Pairing of 12 active spin-½ fermions in an evenly spaced ladder of 6-fold levels: quasi-spin bounds

The model keeps six levels at ε = 0, 1, 2, 3, 4, 5 (in model units), with room for Ω = 3, 3, 3, 3, 3, 3 time-reversed pairs. All 12 spin-½ fermions are paired (seniority 0). With p_j pairs in level j, and S₊ = Σ S_j₊ creating a pair in any state,
H = 2 p₂ + 4 p₃ + 6 p₄ + 8 p₅ + 10 p₆ − G S₊S₋, G = 0.15.
Bound the lowest energy E in this sector.

Bounds are rounded outwards (lower ones down, upper ones up), and the terms that go into them to the safe side. Gaps come from the printed numbers, unless stated otherwise.

The levels are quasi-spins 3/2, 3/2, 3/2, 3/2, 3/2, 3/2, with S_j₊S_j₋ = p_j(Ω_j − p_j + 1). The Fermi sea p = (3, 3, 0, 0, 0, 0) gives E ≤ 6 − 0.15·(3·1 + 3·1) = 5.1. The total quasi-spin is ≤ 9, so its Casimir gives S₊S₋ ≤ 6·13 = 78 and E ≥ 6 − 0.15·78 = −5.7. The state φ that attains 78 fills each level to 1/3, and has energy (1/3)·90 − 11.7 ≤ 18.300.

Schur complement. The state φ draws 6 of 18 places without replacement, so its energy variance is (6·12/17)·[660/18 − (90/18)²] ≤ 49.4118. Orthogonal to φ the quasi-spin is ≤ 8, so S₊S₋ ≤ 5·12 and H ≥ 6 − 0.15·60 = −3. The lower root of (18.3 − E)(−3 − E) = 49.4118 gives E ≥ −5.111.

Pair vibrations (RPA). Close the lowest two levels, with six pairs and energy 6. Let b = S_j₋/√Ω_j above and S_j₊/√Ω_j below. Then b†b is at most the number of excitations and [b, b†] ≤ 1, so Bogoliubov's sum of squares for true bosons, if stable, still bounds H from below. Give the bosons the coupling 0.11, and bound the other 0.04 of G by the Casimir. The modes solve
3/z + 3/(z − 2) + 3/(4 − z) + 3/(6 − z) + 3/(8 − z) + 3/(10 − z) = 1/0.11.
At z = 2.8855 the left side is at most 1.03969 + 3.38792 + 2.69180 + 0.96324 + 0.58657 + 0.42168 < 1/0.11, so this chemical potential is stable, and the roots below that are ≤ 0.3392 and 2.8855. Their shifts from the closed levels give the zero-point energy, so E ≥ 6 − (0.3392 − 0) − (2.8855 − 2) − 0.04·78 ≥ 1.655.

Two-level pieces. Write H as a sum of five pieces, each with one step of the spectrum and a share of G, so that E is at least the sum of their minima. With q pairs above level k, a piece is tridiagonal in q, for two quasi-spins that Perron–Frobenius makes maximal.
k | piece | quasi-spins | q | lowest ≥
1 | 2 q − 0.0045 S₊S₋ | 3/2, 15/2 | 3 to 6 | 5.8095
2 | 2 q − 0.084 S₊S₋ | 3, 6 | 0 to 6 | −1.3535
3 | 2 q − 0.057 S₊S₋ | 9/2, 9/2 | 0 to 6 | −1.8366
4 | 2 q − 0.003 S₊S₋ | 6, 3 | 0 to 6 | −0.1272
5 | 2 q − 0.0015 S₊S₋ | 15/2, 3/2 | 0 to 3 | −0.0903
Piece 1 has diagonal (5.811, 7.766, 9.739, 11.73) and off-diagonal −0.0045·(12, √220, √180). Shifted by −5.8095, its pivots are 0.00150, 0.0125, 3.57, 5.9 > 0.
Piece 2 has diagonal (−0.504, 0.152, 1.144, 2.472, 4.136, 6.136, 8.472) and off-diagonal −0.084·(√72, √220, √360, √432, 20, √252). Shifted by 1.3535, its pivots are 0.850, 0.907, 0.787, 0.597, 0.387, 0.195, 0.70 > 0.
Piece 5 has diagonal (−0.09, 1.913, 3.922, 5.937) and off-diagonal −0.0015·(√180, √220, 12). Shifted by 0.0903, its pivots are 0.000300, 0.653, 4.01, 6.0 > 0.
Summing all five, E ≥ 2.401.

Barta. No off-diagonal element of H is positive, so E is at least the least local energy Hψ/ψ of any ψ > 0. With the amplitude Π x_j^p_j on each placement of the 6 pairs, Hψ/ψ = Σ 2ε_j p_j − G[6 + (Σ p_j/x_j)(Σ (Ω_j − p_j) x_j)]. For x = 1, 0.794, 0.256, 0.18, 0.134, 0.109, the five lowest of the 336 fillings p and the highest are
(0, 0, 0, 0, 3, 3): 54 − 0.15·(6 + 49.911·6.69) ≥ 3.014
(3, 3, 0, 0, 0, 0): 6 − 0.15·(6 + 6.7784·2.037) ≥ 3.028
(3, 0, 3, 0, 0, 0): 12 − 0.15·(6 + 14.7188·3.651) ≥ 3.039
(0, 0, 3, 3, 0, 0): 30 − 0.15·(6 + 28.3855·6.111) ≥ 3.080
(0, 0, 3, 2, 1, 0): 32 − 0.15·(6 + 30.2926·6.157) ≥ 3.123
(0, 3, 0, 0, 0, 3): 36 − 0.15·(6 + 31.3013·4.71) ≥ 12.985
So E ≥ 3.014.

The projected BCS state (S₁₊ + 0.52 S₂₊ + 0.11 S₃₊ + 0.054 S₄₊ + 0.036 S₅₊ + 0.027 S₆₊)⁶|0⟩/6! has a squared norm of about 0.0357, the t⁶ coefficient of (1 + t)³ (1 + 0.2704 t)³ (1 + 0.0121 t)³ (1 + 0.002916 t)³ (1 + 0.001296 t)³ (1 + 0.000729 t)³. It has ⟨p⟩ ≈ 2.89, 2.61, 0.346, 0.0873, 0.0391, 0.0221 and, from unrounded values, Σ 2ε_j⟨p_j⟩ ≤ 7.67216 and ⟨S₊S₋⟩ ≥ 22.21553, so E ≤ 7.67216 − 0.15·22.21553 ≤ 4.3399. Barta's least and greatest local energies Hψ/ψ for a converged ψ > 0 (336 components, 20 ms) give 4.2959 ≤ E ≤ 4.2960, with ⟨p⟩ ≈ 2.89, 2.61, 0.340, 0.0941, 0.0425, 0.0240. That upper bound is a gain of 0.804 on the sea, of which this projected state misses 5.5%.

The column G = 0.15 gives the gap from each lower bound above to 4.2960, as a share of that gain. The other two use their own gains, and retuned, unrounded bounds.
method | G = 0.0375 | G = 0.15 | G = 0.6 | time
Casimir | 10793% | 1243% | 82% | <1 ms
Schur | 15955% | 1170% | 50% | <1 ms
bosons | 3.2% | 328% | 51% | 0.2 s
two-level pieces | 199% | 236% | 10% | 0.2 s
Barta | 392% | 159% | 6.1% | 70 ms